What does it cost to align the spins of Rh³⁵⁺?

Rh³⁵⁺ (neon-like rhodium) has 10 electrons and a fixed nucleus, with H = Σᵢ(−½∇ᵢ² − 45/rᵢ) + W (continuum, nonrelativistic, atomic units), where W sums 1/rᵢⱼ over 45 pairs. Bound the lowest energy E(S) at total spin S = 0, 1, 2, 3, 4 and 5, and compare it with the ground state's, E₀.

Bounds, including those on the percentage cost of full polarization, are rounded outwards (lower ones down, upper ones up). Gaps and percentages come from the printed numbers.

The Hartree–Fock determinant 1s² 2s² 2p⁶ ¹S gives E₀ ≤ −3670.9. A multiplet of spin S or more has a component with 5 + S electrons up and 5 − S down, which fill levels separately. Without W, shell n holds n² of each at −1012.5/n²:

S | up, by shell | down, by shell | Σ 1/(2n²) | E(S) ≥
0 | 1 + 4 | 1 + 4 | 2 | −4050.0
1 | 1 + 4 + 1 | 1 + 3 | 139/72 | −3909.4
2 | 1 + 4 + 2 | 1 + 2 | 67/36 | −3768.8
3 | 1 + 4 + 3 | 1 + 1 | 43/24 | −3628.2
4 | 1 + 4 + 4 | 1 | 31/18 | −3487.5
5 | 1 + 4 + 5 | 0 | 23/18 | −2587.5

This already excludes S ≥ 3 for the ground state. Smearing the 10 electrons to Gaussians of width s lowers their repulsion, and their difference from a screening charge (charges q shaped like exp(−r²/a²)) has a positive Coulomb energy. Dropping that square gives Onsager's inequality W ≥ Σᵢu(rᵢ) − D, with u(r) = maxₛ[Σq erf(r/√(a² + s²))/r − 1/(√(2π)s)] and D = ΣΣqq′/√(π(a² + a′²)). That leaves independent electrons, whose lowest levels we add up. In −½∇² − 45/r + u with no condition on the spin, (q, a) = (1.49, 0.032), (3.72, 0.083), (4.75, 0.15) gives D ≤ 392.89 and, per electron, the lower bounds 1s² −914.25, 2s² −193.81, 2p⁶ −187.25, so E₀ ≥ −3339.62 − 392.89 ≥ −3732.6.

Refitting the screening for each S, and taking a determinant of that spin, brackets each excitation energy:

S | determinant | E(S) ≤ | E(S) ≥ | E(S) − E₀
0 | 1s² 2s² 2p⁶ | −3670.9 | −3732.6 | 0 to 61.7
1 | 1s² 2s² 2p⁵ 3s | −3566.7 | −3624.1 | 46.8 to 165.9
2 | 1s² 2s² 2p⁴ 3s 3p | −3458.4 | −3511.1 | 159.8 to 274.2
3 | 1s² 2s² 2p³ 3s 3p² | −3348.5 | −3395.8 | 275.1 to 384.1
4 | 1s² 2s 2p³ 3s 3p³ | −3231.7 | −3273.6 | 397.3 to 500.9
5 | 1s 2s 2p³ 3s 3p³ 3d | −2384.0 | −2410.2 | 1260.7 to 1348.6

Here are the certificates for four of these rows. For S = 0, (q, a) = (1.49, 0.032), (3.72, 0.083), (4.75, 0.15) and D ≤ 392.89 (the unrounded sum of self-energies near 27.7, 66.5, 60.0 and cross terms near 70.3, 52.1, 116). For S = 1, (q, a) = (1.73, 0.034), (5.39, 0.1), (2.83, 0.23) and D ≤ 356.92 (the unrounded sum of self-energies near 35.1, 116, 13.9 and cross terms near 99.6, 23.8, 68.6). For S = 3, (q, a) = (1.76, 0.035), (4.07, 0.1), (4.12, 0.28) and D ≤ 294.51 (the unrounded sum of self-energies near 35.3, 66.1, 24.2 and cross terms near 76.3, 29.0, 63.6). For S = 5, (q, a) = (1.24, 0.048), (3.32, 0.11), (5.39, 0.29) and D ≤ 222.19 (the unrounded sum of self-energies near 12.8, 40.0, 40.0 and cross terms near 38.7, 25.7, 65.1). Lower bounds on the filled levels:

subshell | S = 0 | S = 1 | S = 3 | S = 5
1s | 1↑ 1↓ −914.25 | 1↑ 1↓ −919.79 | 1↑ 1↓ −930.58 | 1↑ −950.62
2s | 1↑ 1↓ −193.81 | 1↑ 1↓ −196.71 | 1↑ 1↓ −202.27 | 1↑ −208.73
2p | 3↑ 3↓ −187.25 | 3↑ 2↓ −190.64 | 3↑ −197.16 | 3↑ −205.21
3s | empty | 1↑ −80.95 | 1↑ −82.64 | 1↑ −84.43
3p | empty | empty | 2↑ −80.72 | 3↑ −82.85
3d | empty | empty | empty | 1↑ −80.01

So E(0) ≥ −3339.62 − 392.89 ≥ −3732.6, E(1) ≥ −3267.15 − 356.92 ≥ −3624.1, E(3) ≥ −3101.26 − 294.51 ≥ −3395.8 and E(5) ≥ −2187.97 − 222.19 ≥ −2410.2. As −3624.1 > −3670.9, every ground state of Rh³⁵⁺ has S = 0. Between neighbouring rows the bounds prove E(0) < E(1), E(1) < E(2), E(2) < E(3), E(3) < E(4) and E(4) < E(5).

Each gap, split by evaluating the steps in the determinant, against its exchange energy X (uncertified):

S | gap | smearing loss | dropped square | the rest | X | gap/X
0 | 61.7 | 29.4 | 31.8 | 0.5 | 73.5 | 0.84
1 | 57.4 | 27.4 | 29.6 | 0.4 | 69.0 | 0.83
2 | 52.7 | 25.2 | 27.0 | 0.5 | 65.7 | 0.80
3 | 47.3 | 22.6 | 24.4 | 0.3 | 63.4 | 0.75
4 | 41.9 | 19.8 | 21.8 | 0.3 | 63.0 | 0.67
5 | 26.2 | 10.4 | 15.6 | 0.2 | 53.6 | 0.49

From S = 0 to 5 the antiparallel pairs, which no Fermi hole keeps apart, go from 25 to 0, and the smearing loss from 40% to 19% of X. Full polarization costs between 34.3% and 36.2% of the total binding energy.